Order of two Bloch levels at U in an orthorhombic lattice with space group Pmmm

A particle in the infinite continuum has H = −∇² + V, with

V = 0.6 C₁ + 0.8 C₂ − 0.5 C₃
C₁ = cos x
C₂ = cos x cos z
C₃ = cos x cos y

The coordinates are the phases bᵢ·r of the cell's reciprocal basis, so ∇² = ∂x² + 1.5∂y² + 0.5∂z², with energies in units of ħ²b₁²/2m. Reciprocal vectors G = (h, j, l) have integer entries, and |G|² = h² + 1.5j² + 0.5l².

At Bloch vector k = (1/2, 0, 1/2), sector A is even under (x, y, z) → (x, −y, z) and (−x, y, −z), and odd under (−x, y, z). Sector B is even under (−x, y, z), (x, −y, z) and (−x, −y, −z). Bound their lowest levels, E_A and E_B, and Δ = E_B − E_A.

Bounds are rounded outwards (lower ones down, upper ones up). Percentages and bounds on Δ come from the printed numbers.

Term by term, V ≥ v = −(0.6×1 + 0.8×1 + 0.5×1) = −1.9.

Sector A has symmetrized waves of kinetic energy 0.375, 1.375, 1.875, …, of which ten are needed.

function | kinetic energy t | mean square
f₁ = sin(x/2) sin(z/2) | 0.375 | 1/4
f₂ = sin(x/2) sin(3z/2) | 1.375 | 1/4
f₃ = sin(x/2) cos y sin(z/2) | 1.875 | 1/8
f₄ = sin(3x/2) sin(z/2) | 2.375 | 1/4
f₅ = sin(x/2) cos y sin(3z/2) | 2.875 | 1/8
f₆ = sin(3x/2) sin(3z/2) | 3.375 | 1/4
f₇ = sin(x/2) sin(5z/2) | 3.375 | 1/4
f₈ = sin(3x/2) cos y sin(z/2) | 3.875 | 1/8
f₉ = sin(3x/2) cos y sin(3z/2) | 4.875 | 1/8
f₁₀ = sin(3x/2) sin(5z/2) | 5.375 | 1/4

C₁f₁ = −(1/2) f₁ + (1/2) f₄
C₂f₁ = (1/4) f₁ − (1/4) f₂ − (1/4) f₄ + (1/4) f₆
C₃f₁ = −(1/2) f₃ + (1/2) f₈
Vf₁ = −0.1 f₁ − 0.2 f₂ + 0.25 f₃ + 0.1 f₄ + 0.2 f₆ − 0.25 f₈
C₁f₂ = −(1/2) f₂ + (1/2) f₆
C₂f₂ = −(1/4) f₁ + (1/4) f₄ − (1/4) f₇ + (1/4) f₁₀
C₃f₂ = −(1/2) f₅ + (1/2) f₉
Vf₂ = −0.2 f₁ − 0.3 f₂ + 0.2 f₄ + 0.25 f₅ + 0.3 f₆ − 0.2 f₇ − 0.25 f₉ + 0.2 f₁₀

So f₁ has energy θ = 0.375 − 0.1 = 0.275, and squared couplings (after normalization) w₂ = 0.2² = 0.04, w₃ = 0.25²/2 = 0.03125, w₄ = 0.1² = 0.01, w₆ = 0.2² = 0.04 and w₈ = 0.25²/2 = 0.03125. Orthogonal to f₁ and f₂, H ≥ t + v ≥ 1.875 − 1.9 = −0.025. So E = −0.136 is a lower bound if the Schur complement of H − E on f₁ and f₂ is nonnegative. Each other function lowers that by at most the product of its couplings over t + v − E, which leaves 1/4 × [[a, b], [b, c]], with
a = 0.411 − 0.03125/0.111 − 0.01/0.611 − 0.04/1.611 − 0.03125/2.111 ≥ 0.0734
c = 1.211 − 0.04/0.611 − 0.03125/1.111 − 0.13/1.611 − 0.03125/3.111 − 0.04/3.611 ≥ 1.0155
|b| = |−0.2 − 0.02/0.611 − 0.06/1.611| ≤ 0.27
As a > 0 and ac ≥ b², E_A ≥ −0.136. From above, f₁ + u f₂ has energy (0.275 − 0.4 u + 1.075 u²)/(1 + u²), and u = 0.24 gives E_A ≤ 0.228.

Sector B starts at t = 0.375, 1.375, 1.875, …, of which nine are needed.

function | t | mean square
g₁ = cos(x/2) cos(z/2) | 0.375 | 1/4
g₂ = cos(x/2) cos(3z/2) | 1.375 | 1/4
g₃ = cos(x/2) cos y cos(z/2) | 1.875 | 1/8
g₄ = cos(3x/2) cos(z/2) | 2.375 | 1/4
g₅ = cos(3x/2) cos(3z/2) | 3.375 | 1/4
g₆ = cos(3x/2) cos y cos(z/2) | 3.875 | 1/8
g₇ = cos(5x/2) cos(z/2) | 6.375 | 1/4
g₈ = cos(5x/2) cos(3z/2) | 7.375 | 1/4
g₉ = cos(5x/2) cos y cos(z/2) | 7.875 | 1/8

C₁g₁ = (1/2) g₁ + (1/2) g₄
C₂g₁ = (1/4) g₁ + (1/4) g₂ + (1/4) g₄ + (1/4) g₅
C₃g₁ = (1/2) g₃ + (1/2) g₆
Vg₁ = 0.5 g₁ + 0.2 g₂ − 0.25 g₃ + 0.5 g₄ + 0.2 g₅ − 0.25 g₆
C₁g₄ = (1/2) g₁ + (1/2) g₇
C₂g₄ = (1/4) g₁ + (1/4) g₂ + (1/4) g₇ + (1/4) g₈
C₃g₄ = (1/2) g₃ + (1/2) g₉
Vg₄ = 0.5 g₁ + 0.2 g₂ − 0.25 g₃ + 0.5 g₇ + 0.2 g₈ − 0.25 g₉

Here θ = 0.375 + 0.5 = 0.875, and w₂ = 0.2² = 0.04, w₃ = 0.25²/2 = 0.03125, w₄ = 0.5² = 0.25, w₅ = 0.2² = 0.04 and w₆ = 0.25²/2 = 0.03125. Keeping g₁ and g₄, with E = −0.57 below 1.375 − 1.9:
a = 1.445 − 0.04/0.045 − 0.03125/0.545 − 0.04/2.045 − 0.03125/2.545 ≥ 0.466
c = 2.945 − 0.04/0.045 − 0.03125/0.545 − 0.25/5.045 − 0.04/6.045 − 0.03125/6.545 ≥ 1.937
|b| = |0.5 − 0.04/0.045 − 0.03125/0.545| ≤ 0.447
As a > 0 and ac ≥ b², E_B ≥ −0.57. From above, g₁ + u g₄ has energy (0.875 + u + 2.375 u²)/(1 + u²), and u = −0.3 gives E_B ≤ 0.73.

So far −0.798 ≤ Δ ≤ 0.866, which leaves the order open. Now let P project on a sector's n functions of least kinetic energy, listed above or not. Ritz's upper bound ignores the rest. Schur's lower bound keeps the couplings to them, but lowers V to −1.9 among them. Aronszajn's lowers W = V + 1.9 ≥ 0 to WP(PWP)⁻¹PW, and also bounds the second level, which Temple's inequality needs.

sector | n | Ritz (upper) | Schur | Aronszajn | Temple | (upper − best lower)/splitting | time
A | 1 | 0.28 | −0.58 | −0.56 | no bound | 163% | 5 ms
A | 3 | 0.21 | 0.05 | 0.07 | −0.24 | 27% | 5 ms
A | 7 | 0.170 | 0.146 | 0.147 | 0.110 | 4.5% | 6 ms
A | 17 | 0.15763 | 0.15725 | 0.15726 | 0.15472 | 0.072% | 7 ms
A | 41 | 0.1573307 | 0.1573293 | 0.1573293 | 0.1573094 | 0.00027% | 10 ms
B | 1 | 0.88 | −0.57 | −0.54 | no bound | 275% | 6 ms
B | 3 | 0.81 | 0.11 | 0.20 | −1.66 | 118% | 6 ms
B | 7 | 0.686 | 0.662 | 0.664 | 0.628 | 4.3% | 5 ms
B | 17 | 0.67483 | 0.67378 | 0.67383 | 0.66815 | 0.19% | 6 ms
B | 41 | 0.6740462 | 0.6740437 | 0.6740437 | 0.6740092 | 0.00048% | 8 ms

Hence 0.5167130 ≤ Δ ≤ 0.5167169, and A is lower. Among all the levels at this k (uncertified), E_A is band 2 and E_B is band 4.

First-order perturbation theory gives Δ = 0.6. Second order gives 0.275 − 0.04/1 − 0.03125/1.5 − 0.01/2 − 0.04/3 − 0.03125/3.5 ≈ 0.1869 for A, which is provably too high, by about 5.7% of |Δ|. For B it gives 0.875 − 0.04/1 − 0.03125/1.5 − 0.25/2 − 0.04/3 − 0.03125/3.5 ≈ 0.6669, which is provably too low, by about 1.4% of |Δ|.

Against E_A ≈ 0.1573, at n = 7 the Ritz value, 0.1700, is 0.0127 too high and the Schur bound, 0.1461, is 0.0112 too low. The omitted part of the state has mean kinetic energy 4.2 and mean potential −0.2 (uncertified), where the bound assumes −1.9. Giving every omitted function the least of their kinetic energies, 3.875, makes the Schur bound 0.1419, which multiplies its error by 1.4.